Onsager's lower bound for Kr¹²⁺

Kr¹²⁺ (chromium-like krypton) has 24 electrons and a fixed nucleus, with H = Σᵢ(−½∇ᵢ² − 36/rᵢ) + W (continuum, nonrelativistic, atomic units), where W sums 1/rᵢⱼ over 276 pairs. Bound its lowest energy E by replacing W with a one-electron potential.

Bounds are rounded outwards (lower ones down, upper ones up). Gaps and percentages come from the printed numbers.

The Hartree–Fock determinant [Ar] 3d⁶ ⁵D gives E ≤ −2691.4. Its repulsion, 768.7, is a spherical Hartree energy of 853.1 less X = 84.4 for exchange and self-interaction. Dropping W leaves hydrogenic shells with 2, 8 and 14 electrons, so E ≥ −36²(2/2 + 8/8 + 14/18) = −3600.0.

Smear each electron into a unit cloud ∝ exp(−|x − xᵢ|²/s²). By Newton's theorem two clouds repel by at most 1/rᵢⱼ, and the 24 clouds minus any screening charge σ have positive Coulomb energy, a square that we drop. If σ is a sum of Gaussians with charges q and radii a,

W ≥ Σᵢu(rᵢ) − D,  u(r) = Σq erf(r/√(a² + s²))/r − 1/(√(2π)s),  D = ΣΣqq′/√(π(a² + a′²)).

The electrons are now independent, so E is at least the sum of the 24 lowest levels of −½∇² − 36/r + u, less D. One Gaussian, with q = 21.2, a = 0.25 and s = 0.094, makes u = 21.2 erf(r/√0.071336)/r − 1/(0.094√(2π)) and D = 21.2²/(0.25√(2π)) ≤ 717.21. Sturm counts bound the levels from below, per electron: 1s² −563.63, 2s² −88.41, 2p⁶ −85.41, 3s² −25.86, 3p⁶ −23.69, 3d⁶ −18.71, so E ≥ −2122.66 − 717.21 ≥ −2839.9.

Mean radii run from 0.042 to 0.51, so let each electron take, at each r, the allowed s that makes u largest. Each row refits the parameters (the first four rows start from the later ones), and its gap is measured from −2691.4.

Gaussians in σ | total charge | allowed widths | E ≥ | gap | gap/X | seconds
1 | 21.2 | 0.094 | −2839.9 | 148.5 | 1.76 | 0.6
4 | 24 | 0.081 | −2815.9 | 124.5 | 1.48 | 0.5
3 | 23.98 | 0.053, 0.15 | −2782.5 | 91.1 | 1.08 | 0.6
3 | 24.1 | 0.041, 0.077, 0.17 | −2775.2 | 83.8 | 0.993 | 0.6
1 | 19.8 | all | −2809.6 | 118.2 | 1.40 | 0.4
2 | 23.5 | all | −2769.8 | 78.4 | 0.929 | 0.4
3 | 23.7 | all | −2767.4 | 76.0 | 0.900 | 1
4 | 23.9 | all | −2767.3 | 75.9 | 0.899 | 1

Of the first row's gap, more Gaussians alone remove 16%, free widths alone 20%, and both 49%.

With the single width 0.081, (q, a) = (1.4, 0.083), (6.8, 0.14), (7.1, 0.37), (8.7, 0.47) gives D ≤ 774.52 and, per electron, the lower bounds 1s² −552.34, 2s² −85.27, 2p⁶ −80.72, 3s² −23.88, 3p⁶ −21.76, 3d⁶ −17.25, so E ≥ −2041.36 − 774.52 ≥ −2815.9.

The last row's (q, a) = (1.7, 0.042), (5.6, 0.12), (8.1, 0.31), (8.5, 0.53) gives D ≤ 814.70 (the unrounded sum of self-energies near 27.5, 104, 84.4, 54.4 and cross terms near 84.5, 49.7, 30.7, 154, 98.8, 127). At a few radii, with one term for each Gaussian and the smeared electron's self-energy last, adding the terms as rounded:

r | best s | u(r) | screened charge 36 − ru
0.02 | 0.029 | 36 + 51 + 29 + 18 − 14 = 120 | 33.6
0.05 | 0.037 | 27.0 + 47.8 + 29.0 + 18.0 − 10.8 = 111.0 | 30.5
0.1 | 0.054 | 16.3 + 40.2 + 28.1 + 17.8 − 7.4 = 95.0 | 26.5
0.2 | 0.088 | 8.5 + 26.4 + 25.1 + 17.1 − 4.5 = 72.6 | 21.5
0.5 | 0.19 | 3.40 + 11.18 + 15.36 + 13.44 − 2.10 = 41.28 | 15.4
1 | 0.42 | 1.70 + 5.59 + 8.05 + 8.19 − 0.95 = 22.58 | 13.4

Its lowest levels, beside those of the bare nucleus:

subshell | electrons | −36²/2n² | level ≥ | running sum
1s | 2 | −648 | −534.68 | −1069.36
2s | 2 | −162 | −82.60 | −1234.56
2p | 6 | −162 | −76.82 | −1695.48
3s | 2 | −72.0 | −21.93 | −1739.34
3p | 6 | −72.0 | −19.75 | −1857.84
3d | 6 | −72.0 | −15.78 | −1952.52

So E ≥ −1952.52 − 814.70 ≥ −2767.3, and the gap of 75.9 is 2.8% of the upper bound's size and 9.9% of the repulsion. Deleting each Gaussian in turn, without refitting, costs 28, 130, 100 and 60.

Evaluating each step in the determinant splits the gap (uncertified):

source | first row | last row
smearing | 74.3 | 33.8
square: clouds about their spherical mean | 49.1 | 40.9
square: that mean minus σ | 19.2 | 0.2
the rest: orbital relaxation, mesh and rounding | 5.9 | 1.0

The hole energy, u minus the potential of σ, stands in for exchange. Per electron:

orbital | ⟨r⟩ | s there | exchange | hole energy | ratio
1s | 0.042 | 0.034 | −12.2 | −18.4 | 1.5
2s | 0.19 | 0.084 | −4.52 | −7.95 | 1.8
2p | 0.16 | 0.074 | −4.40 | −8.87 | 2.0
3s | 0.51 | 0.19 | −1.92 | −3.51 | 1.8
3p | 0.51 | 0.19 | −1.75 | −3.59 | 2.1
3d | 0.48 | 0.18 | −1.68 | −3.59 | 2.1

Summed over the determinant's electrons, hole energies overshoot exchange by 12, 34 and 26 in shells n = 1, 2 and 3. The gap is 5.1 times the 3d orbital's binding energy, 14.8, far too coarse for ionization energies.